Conditions for an energy difference from 2-RDM bounds: two C–N π bonds and three lone pairs of the cyanate ion with its C–O bond stretched to 1.40 Å

The cyanate ion (CNO⁻, SMILES N#C[O-]), with its C–O bond stretched from 1.21 to 1.40 Å. It lies along z. Bond lengths in Å: N–C 1.17. We keep 10 electrons in 7 localized RHF/6-31G orbitals, and freeze the other 12. Filled in the mean field: 1 = sp(N), 2 = px(O), 3 = py(O), 4 = πx(N–C), 5 = πy(N–C). Empty: 6 = πx*(N–C), 7 = πy*(N–C).

H = Σ h_pq E_pq + ½ Σ (pq|rs)(E_pq E_rs − δ_qr E_ps), where E_pq = a_p†a_q + b_p†b_q, and a and b annihilate up and down electrons. Our bounds are for this finite model, defined by these rounded integrals, with h_pq = h_qp, (pq|rs) = (qp|rs) = (rs|pq) and all others zero. Repulsion integrals under 4 were replaced by their mean field. All energies are in millihartree.
h11 = −3780, h22 = −3542, h33 = −3542, h44 = −3662, h55 = −3662, h66 = −3367, h77 = −3367, h24 = −23, h26 = −18, h35 = −23, h37 = −18, h46 = −167, h57 = −167
(11|11) = 746, (11|22) = 192, (11|33) = 192, (11|44) = 497, (11|55) = 497, (11|66) = 456, (11|77) = 456, (22|22) = 699, (22|33) = 632, (22|44) = 256, (22|55) = 252, (22|66) = 337, (22|77) = 325, (33|33) = 699, (33|44) = 252, (33|55) = 256, (33|66) = 325, (33|77) = 337, (44|44) = 525, (44|55) = 482, (44|66) = 504, (44|77) = 468, (55|55) = 525, (55|66) = 468, (55|77) = 504, (66|66) = 531, (66|77) = 491, (77|77) = 531
(14|14) = 50, (15|15) = 50, (16|16) = 48, (17|17) = 48, (23|23) = 33, (24|24) = 8, (26|26) = 51, (27|27) = 4, (35|35) = 8, (36|36) = 4, (37|37) = 51, (45|45) = 21, (46|46) = 145, (47|47) = 14, (56|56) = 14, (57|57) = 145, (67|67) = 20
(11|24) = −34, (11|26) = −59, (11|35) = −34, (11|37) = −59, (11|46) = 163, (11|57) = 163, (22|24) = 10, (22|26) = 118, (22|35) = 10, (22|37) = 101, (22|46) = −63, (22|57) = −60, (33|24) = 10, (33|26) = 101, (33|35) = 10, (33|37) = 118, (33|46) = −60, (33|57) = −63, (44|24) = −9, (44|26) = −58, (44|35) = −7, (44|37) = −51, (44|46) = 50, (44|57) = 43, (55|24) = −7, (55|26) = −51, (55|35) = −9, (55|37) = −58, (55|46) = 43, (55|57) = 50, (66|24) = 4, (66|26) = −43, (66|37) = −36, (66|46) = −4, (77|26) = −36, (77|35) = 4, (77|37) = −43, (77|57) = −4
(12|14) = −10, (12|16) = −10, (13|15) = −10, (13|17) = −10, (14|16) = 46, (15|17) = 46, (23|27) = 9, (23|36) = 9, (23|67) = 6, (24|35) = 7, (24|46) = −33, (24|57) = −26, (26|37) = 43, (26|46) = −10, (26|57) = −11, (27|36) = 4, (27|45) = −4, (35|46) = −26, (35|57) = −33, (36|45) = −4, (37|46) = −11, (37|57) = −10, (45|47) = 4, (45|56) = 4, (45|67) = 18, (46|57) = 116, (47|56) = 14

Let Δ be the energy of the lowest doublet with 9 electrons less that of the lowest singlet with 10, which is an ionization energy within these orbitals. The difference of two lower bounds only estimates Δ. A rigorous window takes each lower bound against the other state's upper bound, so its width is the sum of the two gaps. Which conditions narrow it? The variational 2-RDM (two-electron reduced density matrix) lower bound, or bootstrap, is a semidefinite program. Its unknowns are the one- and two-body moments (expectation values), and it minimizes ⟨H⟩ under conditions that the true state meets. The moments that it finds, the minimizer, need not be those of any state. They can be taken real, and averaged over spin rotations and the changes of orbitals' signs that leave H unchanged. For an open shell, averaging over rotations makes the program smaller but the bound weaker. We start with the sum rules ⟨N⟩ = 10, ⟨E_pq N⟩ = 10⟨E_pq⟩ and ⟨S²⟩ = 0 for the singlet, or ⟨N⟩ = 9, ⟨E_pq N⟩ = 9⟨E_pq⟩ and ⟨S²⟩ = ¾ for the doublet, and with ⟨O†O⟩ ≥ 0 for every O that removes two electrons (the P condition), adds two (Q) or moves one (G). At each step we try further conditions, going on to larger ones, up to a limit, if none gains much. We shortlist them by their results, and from that list keep for both states the cheapest that narrows the window at least two thirds as much as the best. Where a cost differs between the states we give the larger.

For orbital 1, say, α1 = a1†a1, β1 = b1†b1, α1′ = 1 − α1, n1 = E11, m1 = 2 − n1, S1 is its spin, and z1, s1 and d1 project on zero, single and double occupation. Numbers are computed in floating point unless they are called proved. Proved bounds are rounded outwards. Unproved energies and gains can be off by 1 in their last digit, as we round them so that they add up. Working uses the printed numbers, an expectation value given without working uses the unrounded moments, and a 0 may be a small number rounded.

The upper bounds come from trial states. Their main configurations are given as the number of electrons in each orbital, with their weights rounded down.
With 10 electrons, the lowest singlet eigenvector is at −19571.387, with 2222200 93.7%, 2221111 2.0%, 2220220 1.4%, 2222002 1.4%, 2112211 0.35%, 2022220 0.11%.
With 9 electrons, an equal mixture of the two degenerate lowest doublet eigenvectors is at −19443.904, with 2212200 32.4%, 2122200 32.4%, 2222100 12.3%, 2221200 12.3%, 2112210 0.73%, 2112201 0.73%.
They put Δ at 127.483.

Step 1. P, Q and G leave gaps of 3.039 and 26.587. So the difference of the two lower bounds has an error of −23.548, and the window on Δ has width 29.626.

We look at the singlet. We show a few of the moments, rounded, in units of 10⁻⁵. We mostly pick ones that differ a lot from the trial state's, or that a test below depends on.
moment | meaning | trial state | minimizer
z1 | sp(N) empty | 186 | 226
S1·S3 | spin correlation of sp(N) and py(O) | 0 | −15
S4·S5 | spin correlation of πx(N–C) and πy(N–C) | −570 | −835
S4·S7 | spin correlation of πx(N–C) and πy*(N–C) | 413 | 626
S5·S6 | spin correlation of πy(N–C) and πx*(N–C) | 413 | 626
E64² | a pair from πx(N–C) to πx*(N–C) | −23690 | −25024
E64E75 | electrons from πx(N–C) to πx*(N–C) and from πy(N–C) to πy*(N–C) | −27668 | −29568
Against the trial state, the minimizer changes the terms of H that move no electrons by +7.14. Among the others, it saves most on moving two electrons from πx(N–C) and πy(N–C) to πx*(N–C) and πy*(N–C) (−4.77), then a pair from πx(N–C) to πx*(N–C) (−1.93), then a pair from πy(N–C) to πy*(N–C) (−1.93).

To find the numbered tests, we scan thousands of simple inequalities at the minimizer, and pick a few that it breaks, favouring short ones with a large estimated gain.

(1) X = α1′ + α3′ − β1′ takes integer values, so X(X − 1) ≥ 0.
⟨½X(X − 1)⟩ = ⟨β1′ − α1′β1′ + α1′α3′ − β1′α3′⟩ = 228 − 226 + 0 − 10 = −8, which is impossible. The trial state gives 0.

We look at the doublet. The unit is now 10⁻³.
moment | meaning | trial state | minimizer
d6 | πx*(N–C) doubly occupied | 18 | 36
m4 | holes in πx(N–C) | 196 | 248
m5 | holes in πy(N–C) | 196 | 248
m5n7 | holes in πy(N–C) times electrons in πy*(N–C) | 99 | 143
E64E75 | electrons from πx(N–C) to πx*(N–C) and from πy(N–C) to πy*(N–C) | −236 | −276
Against the trial state, the minimizer changes the terms of H that move no electrons by +19.93. Among the others, it saves most on moving two electrons from πx(N–C) and πy(N–C) to πx*(N–C) and πy*(N–C) (−8.98), then a pair from πx(N–C) to πx*(N–C) (−8.63), then a pair from πy(N–C) to πy*(N–C) (−8.63).

(2) X = α3′ + α5′ − α7 takes integer values, so X(X − 1) ≥ 0.
⟨½X(X − 1)⟩ = ⟨α7 + α3′α5′ − α3′α7 − α5′α7⟩ = 44 + 5 − 25 − 41 = −17, which is impossible. The trial state gives 2.2.

(3) W = 3 S4·S6 + 2 S2·S6 vanishes unless πx*(N–C) has an unpaired electron. If only orbital 4 has one too, W ≥ −9/4, and if only 2 has, W ≥ −3/2. If both have, W is 5/4 in the quartet and −5/4 ± ½√7 in the doublets. So, rounding down, W ≥ −(21/8) s6.
⟨(21/8) s6 + 3 S4·S6 + 2 S2·S6⟩ = (21/8)(16) + 3(−16) + 2(−23) = −52, which is impossible. The trial state gives 56.

Erdahl's T1 condition is ⟨O†O + OO†⟩ ≥ 0 for any sum O of products of three annihilators. The three-body terms cancel. T2 is like T1, but for products of a creator followed by two annihilators. T2′ extends T2 by letting each of its two squares add its own single annihilators, on any of the same orbitals, to O. Braces limit O to some orbitals. Three sets in braces give the orbitals for each of O's three factors. Doublet or quartet limits O to that spin. We can ask that a few orbitals have a positive reduced density matrix, with only the electron numbers and spins that the other orbitals can complete. Its higher moments are new unknowns, shared with any other condition on those orbitals.
A condition's cost is its number of Lagrange multipliers: one for an equation or inequality, and r(r + 1)/2 for each spin block with r rows, which makes 3724 for P, Q and G. Its gain is the rise in the bound when we add it and solve again.
To search for good orbitals for a type of condition, we estimate the gains of many choices for one state, solve with up to three of the most promising, and list the best for that state. Other candidates may just take the orbitals of a numbered test. In all we solve with 16 conditions, and list 10.
condition | cost | singlet's gain | doublet's gain | error | width
(2) alone | 1 | 0.000 | 1.534 | −22.014 | 28.092
density matrix of {1,3} | 15 | 0.006 | 0.028 | −23.526 | 29.592
(2) for every choice of orbitals | 35 | 0.000 | 2.639 | −20.909 | 26.987
(1) for every choice of orbitals | 42 | 0.019 | 0.375 | −23.192 | 29.232
density matrix of {4,5,6} | 104 | 0.126 | 0.480 | −23.194 | 29.020
density matrix of {2,4,6} | 104 | 0.011 | 2.710 | −20.849 | 26.905
T2 on {3,5,7}†{6}{2,4,6} | 141 | 0.076 | 2.330 | −21.294 | 27.220
T1 on {2,3}{4,5}{6,7} | 172 | 0.000 | 9.021 | −14.527 | 20.605
T2′ on {5,6,7} | 606 | 0.013 | 0.960 | −22.601 | 28.653
quartet T1 | 630 | 0.000 | 6.825 | −16.723 | 22.801
We keep T1 on {2,3}{4,5}{6,7}, and the gaps become 3.039 and 17.566.

Step 2. The doublet has the larger gap. The unit is now 10⁻⁴.
moment | meaning | trial state | minimizer
m1 | holes in sp(N) | 79 | 257
m2n6 | holes in px(O) times electrons in πx*(N–C) | 507 | 703
m4n6 | holes in πx(N–C) times electrons in πx*(N–C) | 992 | 1289
S2·S4 | spin correlation of px(O) and πx(N–C) | 1 | 59
E64² | a pair from πx(N–C) to πx*(N–C) | −2194 | −2728

The negative eigenvalues of the whole T1 matrix, over spin orbitals, add up to −969 in those units, with most weight on products of the orbitals 246 (8%), 357 (8%), 446 (7%) and 557 (7%). Those of T2 add up to −6455, led by 6†57 (5%), 7†46 (5%), 6†46 (4%) and 7†57 (4%).

(4) X = α1′ + β2′ + β4′ − β6 takes integer values, so X(X − 1) ≥ 0.
⟨½X(X − 1)⟩ = ⟨β6 + α1′β2′ + α1′β4′ − α1′β6 + β2′β4′ − β2′β6 − β4′β6⟩ = 452 + 8 + 21 − 66 + 134 − 213 − 372 = −36, which is impossible. The trial state gives 12. Mixing in 36/48 ≈ 75% of the trial state would repair it, so alone it can close at most that much of the gap.

We solve with 29 conditions, and list 10. From a long list like this one we also drop some at random, but never the best of all for that state.
condition | cost | singlet's gain | doublet's gain | error | width
(4) alone | 1 | 0.000 | 0.227 | −14.300 | 20.378
T1 on {5,7}{6,7}{2,3,5} | 218 | 0.000 | 0.086 | −14.441 | 20.519
density matrix of {2,4,6,7} | 847 | 0.242 | 1.562 | −13.207 | 18.801
T1 on {1,2,4,6,7} | 875 | 0.001 | 0.384 | −14.144 | 20.220
density matrices of {2,4,6,7} and {3,5,6,7} | 1694 | 0.623 | 3.178 | −11.972 | 16.804
quartet T2 on {2,4,6,7}†{2,4,5,6,7}{3,4,5,6,7} | 1830 | 0.502 | 1.018 | −14.011 | 19.085
T1 on {2,3,4,5,6,7} | 2695 | 0.072 | 1.010 | −13.589 | 19.523
T1 on {1,2,5,6}{2,4,6,7}{1,3,4,5,6,7} | 5026 | 0.139 | 1.372 | −13.294 | 19.094
all of T1 | 6958 | 0.317 | 1.803 | −13.041 | 18.485
T2′ on {2,3,4,5,6,7}†{3,6,7}{4,5,6,7} | 10263 | 1.653 | 3.396 | −12.784 | 15.556
We keep the density matrices of {2,4,6,7} and {3,5,6,7}, and the gaps become 2.416 and 14.388.

Step 3. The doublet has the larger gap.
moment | meaning | trial state | minimizer
m1 | holes in sp(N) | 79 | 223
m4 | holes in πx(N–C) | 1955 | 2193
z1 | sp(N) empty | 39 | 109
m4n6 | holes in πx(N–C) times electrons in πx*(N–C) | 992 | 1249
E64² | a pair from πx(N–C) to πx*(N–C) | −2194 | −2637

(5) X = α1′ + α2′ + α4′ − α6 takes integer values, so X(X − 1) ≥ 0.
⟨½X(X − 1)⟩ = ⟨α6 + α1′α2′ + α1′α4′ − α1′α6 + α2′α4′ − α2′α6 − α4′α6⟩ = 455 + 4 + 18 − 49 + 116 − 204 − 357 = −17, which is impossible. The trial state gives 12. So alone it can close at most 17/29 ≈ 59% of the gap.

(6) This tests the amplitude for moving an electron from πx(N–C) to πx*(N–C) with the T2′ operators u = b1†a1b6, v = α1′a4 and w = β1′a4, writing (u,v) for ⟨u†v + vu†⟩.
(u,u) = ⟨α1β1′β6 + α1′β1β6′⟩ = ⟨α1′ − α1′β1′ − α1′β6 + β1′β6⟩ = −2, which is already impossible
(v,v) = ⟨α1′α4 + α1′α4′⟩ = ⟨α1′⟩ = 111
(w,w) = ⟨β1′α4 + β1′α4′⟩ = ⟨β1′⟩ = 111
(u,v) = ⟨−a1†b6†b1a4⟩ = 8
(u,w) = ⟨a1†b6†b1a4⟩ = −8
(v,w) = ⟨α1′β1′⟩ = 109
For O = 2u − v + w, (O,O) = 4(−2) + 111 + 111 − 4(8) + 4(−8) − 2(109) = −68, which is impossible. The trial state gives 0.

We solve with 9 conditions, and list 8.
condition | cost | singlet's gain | doublet's gain | error | width
(5) alone | 1 | 0.000 | 0.118 | −11.854 | 16.686
T2′ on {1}†{1}{4,6} | 58 | 0.000 | 0.109 | −11.863 | 16.695
T2′ on {1,4,6} | 606 | 0.000 | 0.109 | −11.863 | 16.695
quartet T1 | 630 | 0.000 | 0.114 | −11.858 | 16.690
density matrix of {1,2,4,6} | 847 | 0.019 | 0.819 | −11.172 | 15.966
T2 on {2,3,4,5,7}†{2,4,6}{2,3,4,6} | 3315 | 0.013 | 0.289 | −11.696 | 16.502
T1 on {1,6,7}{1,4,5,6,7}{2,3,4,5,6,7} | 3646 | 0.015 | 0.466 | −11.521 | 16.323
quartet T2 | 10878 | 0.320 | 0.223 | −12.069 | 16.261
We keep the density matrix of {1,2,4,6}, and the gaps become 2.397 and 13.569.

Step 4. The doublet has the larger gap.
moment | meaning | trial state | minimizer
m2 | holes in px(O) | 3829 | 3541
m5 | holes in πy(N–C) | 1955 | 2256
z1 | sp(N) empty | 39 | 85
E64² | a pair from πx(N–C) to πx*(N–C) | −2194 | −2652
E75m1 | an electron from πy(N–C) to πy*(N–C), times holes in sp(N) | 17 | 60

(7) This tests the amplitude for moving an electron from πy(N–C) to πy*(N–C) with the T2′ operators u = b1†a1b5, v = α1′a7 and w = β1′a7.
(u,u) = ⟨α1β1′β5 + α1′β1β5′⟩ = ⟨β1′ − α1′β1′ + α1′β5′ − β1′β5′⟩ = 86 − 85 + 18 − 20 = −1, which is already impossible
(v,v) = ⟨α1′α7 + α1′α7′⟩ = ⟨α1′⟩ = 86
(w,w) = ⟨β1′α7 + β1′α7′⟩ = ⟨β1′⟩ = 86
(u,v) = ⟨−a7†b1†b5a1⟩ = 6
(u,w) = ⟨a7†b1†b5a1⟩ = −6
(v,w) = ⟨α1′β1′⟩ = 85
For O = 2u − v + w, (O,O) = 4(−1) + 86 + 86 − 4(6) + 4(−6) − 2(85) = −50, which is impossible. The trial state gives 0.

We solve with 7 conditions, and list 6.
condition | cost | singlet's gain | doublet's gain | error | width
(7) with any coefficients | 6 | 0.003 | 0.106 | −11.069 | 15.857
T2′ on {1,5,7} | 606 | 0.003 | 0.117 | −11.058 | 15.846
quartet T1 | 630 | 0.000 | 0.098 | −11.074 | 15.868
density matrix of {1,3,5,7} | 847 | 0.043 | 0.593 | −10.622 | 15.330
all of T1 | 6958 | 0.111 | 0.691 | −10.592 | 15.164
T2′ on {2,3,5,6,7} | 10455 | 0.021 | 0.587 | −10.606 | 15.358
We keep the density matrix of {1,3,5,7}, and the gaps become 2.354 and 12.976.

In one more step we find no promising test that differs much from the earlier ones. We solve with 5 conditions, but the one that we would keep narrows the window by only 4%. We stop without it.

For comparison, P, Q and G would leave 2.722 and 15.763 with all of T1 at a cost of 6958, or 0.656 and 2.569 with all of T2′ at a cost of 74781.

For the member of the multiplet with Sz = S, which S₊ annihilates, instead of the average over rotations, P, Q and G alone would cost 10675 and leave an energy gap of 14.738 for the doublet.

For the conditions that we kept, the Lagrange multipliers write H as a constant plus terms with nonnegative expectation values (a sum-of-squares certificate, too long to print). Rounding them and the trial states, checking in exact arithmetic and rounding the result outwards proves −19573.742 ≤ E(singlet) ≤ −19571.387 and −19456.880 ≤ E(doublet) ≤ −19443.903.
So 114.507 ≤ Δ ≤ 129.839.